A one-dimensional mixture of three Bose gases and one Fermi gas with contact repulsion

Spinless particles fill an infinite line, with ħ = 1, total density 1 and pair potentials λc δ(x − x′). We bound the ground-state energy per particle, E, at λ = 0.05, 0.1, 0.5 and 5.

Species | Density | Mass | c with A | c with B | c with C | c with D
A (boson) | 0.1 | 1 | 4 | 2 | 4 | 1
B (boson) | 0.4 | 1 | 2 | 5 | 5 | 2
C (boson) | 0.1 | 1 | 4 | 5 | 8 | 1
D (fermion) | 0.4 | 1 | 1 | 2 | 1 | –

Bounds on E and e(γ) are rounded outwards (lower ones down, upper ones up). Gaps come from the printed numbers.

A Lieb–Liniger gas of density n, inverse mass μ and coupling g has the energy density μn³e(γ)/2, with γ = g/(μn). Here e rises from γ at weak coupling to π²/3, and is enclosed from its integral equation, at the unrounded γ. The lowest state of any symmetry is bosonic, so this is a lower bound for any set of species that share μ and g. Split H into such pieces, where the μ's of those that hold a species add to at most its 1/mass, and the g's of those that hold a pair to at most its λc. The pieces' energies add to a lower bound. Like fermions never meet, so their coupling counts as ∞.

λ | Piece | n | μ | g | γ | e(γ) ≥ | Energy
0.05 | ABCD | 1 | 0.037 | 0.05 | 1.35 | 0.80009 | 0.01480
0.05 | ABC | 0.6 | 0.31 | 0.05 | 0.269 | 0.21432 | 0.00718
0.05 | AC | 0.2 | 0.14 | 0.0991 | 3.54 | 1.4843 | 0.00083
0.05 | BC | 0.5 | 0.512 | 0.1 | 0.391 | 0.29681 | 0.00950
0.05 | BD | 0.8 | 0.027 | 0.05 | 2.31 | 1.1546 | 0.00798
0.05 | A | 0.1 | 0.513 | 0.0009 | 0.0175 | 0.016577 | 4×10⁻⁶
0.05 | C | 0.1 | 0.001 | 0.1009 | 1010 | 3.2768 | 2×10⁻⁶
0.05 | D | 0.4 | 0.936 | ∞ | ∞ | 3.2898 | 0.09854
So E ≥ 0.1388. Unused coupling: AC 0.0009, BC 0.05.
0.1 | ABCD | 1 | 0.074 | 0.1 | 1.35 | 0.80009 | 0.02960
0.1 | ABC | 0.6 | 0.32 | 0.1 | 0.521 | 0.37868 | 0.01309
0.1 | AC | 0.2 | 0.054 | 0.092 | 8.52 | 2.1938 | 0.00047
0.1 | BC | 0.5 | 0.547 | 0.2 | 0.731 | 0.50000 | 0.01709
0.1 | BD | 0.8 | 0.054 | 0.1 | 2.31 | 1.1546 | 0.01596
0.1 | A | 0.1 | 0.552 | 0.108 | 1.96 | 1.0351 | 0.00029
0.1 | C | 0.1 | 0.005 | 0.308 | 616 | 3.2686 | 0.00001
0.1 | D | 0.4 | 0.872 | ∞ | ∞ | 3.2898 | 0.09180
So E ≥ 0.1683. Unused coupling: AC 0.108, BC 0.1.
0.5 | ABCD | 1 | 0.25 | 0.5 | 2.00 | 1.050 | 0.1313
0.5 | ABC | 0.6 | 0.25 | 0.5 | 3.33 | 1.435 | 0.0387
0.5 | AC | 0.2 | 0.18 | 0.74 | 20.6 | 2.737 | 0.0020
0.5 | BC | 0.5 | 0.32 | 1 | 6.25 | 1.951 | 0.0390
0.5 | BD | 0.8 | 0.178 | 0.5 | 3.51 | 1.477 | 0.0673
0.5 | A | 0.1 | 0.32 | 0.26 | 8.13 | 2.158 | 0.0003
0.5 | D | 0.4 | 0.572 | ∞ | ∞ | 3.289 | 0.0602
So E ≥ 0.338. Unused coupling: AC 0.26, BC 0.5, CC 1.26.
5 | ABCD | 1 | 0.72 | 5 | 6.94 | 2.036 | 0.733
5 | AC | 0.2 | 0.28 | 15 | 268 | 3.241 | 0.004
5 | BD | 0.8 | 0.28 | 5 | 22.3 | 2.775 | 0.199
So E ≥ 0.93. Unused coupling: AB 5, BB 15, BC 20, CC 20.

From above, a group of species shares one Lieb–Liniger wavefunction, with μ averaged over its particles and g over its pairs. Groups that overlap are independent, and add the mean field λc n n′ for each two of their species. Separate domains divide the line; n is then the density inside one, and its energy is weighted by its share.

λ | Group | Domain (share) | n | μ | g | γ | e(γ) ≤ | Energy
0.05 | A | 1 (1) | 0.1 | 1 | 0.2 | 2.00 | 1.051 | 0.00053
0.05 | BC | 1 (1) | 0.5 | 1 | 0.256 | 0.512 | 0.3734 | 0.02334
0.05 | D | 1 (1) | 0.4 | 1 | ∞ | ∞ | 3.290 | 0.10528
Mean field adds 0.02600, so E ≤ 0.1552.
0.1 | ABC | 1 (1) | 0.6 | 1 | 13/30 | 0.722 | 0.4951 | 0.05347
0.1 | D | 1 (1) | 0.4 | 1 | ∞ | ∞ | 3.290 | 0.10528
Mean field adds 0.04000, so E ≤ 0.1988.
0.5 | ABC | 1 (1) | 0.6 | 1 | 13/6 | 3.61 | 1.501 | 0.1621
0.5 | D | 1 (1) | 0.4 | 1 | ∞ | ∞ | 3.290 | 0.1053
Mean field adds 0.2000, so E ≤ 0.468.
5 | ABC | 1 (0.58) | 30/29 | 1 | 65/3 | 20.9 | 2.747 | 0.882
5 | D | 2 (0.42) | 20/21 | 1 | ∞ | ∞ | 3.290 | 0.597
So E ≤ 1.48.

Method | λ = 0.05 | λ = 0.1 | λ = 0.5 | λ = 5
E ≥, pieces of one species (0.03 s per λ) | 0.1206 | 0.1313 | 0.170 | 0.20
E ≥, pieces of up to two species (0.1 s) | 0.1321 | 0.1552 | 0.284 | 0.64
E ≥, pieces of up to three species (0.2 s) | 0.1383 | 0.1673 | 0.334 | 0.87
E ≥, pieces of up to four species (0.2 s) | 0.1388 | 0.1683 | 0.338 | 0.93
E ≤, all independent | 0.1567 | 0.2034 | 0.531 | 3.81
E ≤, one group | 1.6450 | 1.6450 | 1.645 | 1.65
E ≤, all apart | 0.3483 | 0.4603 | 0.894 | 1.51
E ≤, best grouping | 0.1552 | 0.1988 | 0.468 | 1.48
best gap/upper bound | 11% | 15% | 28% | 37%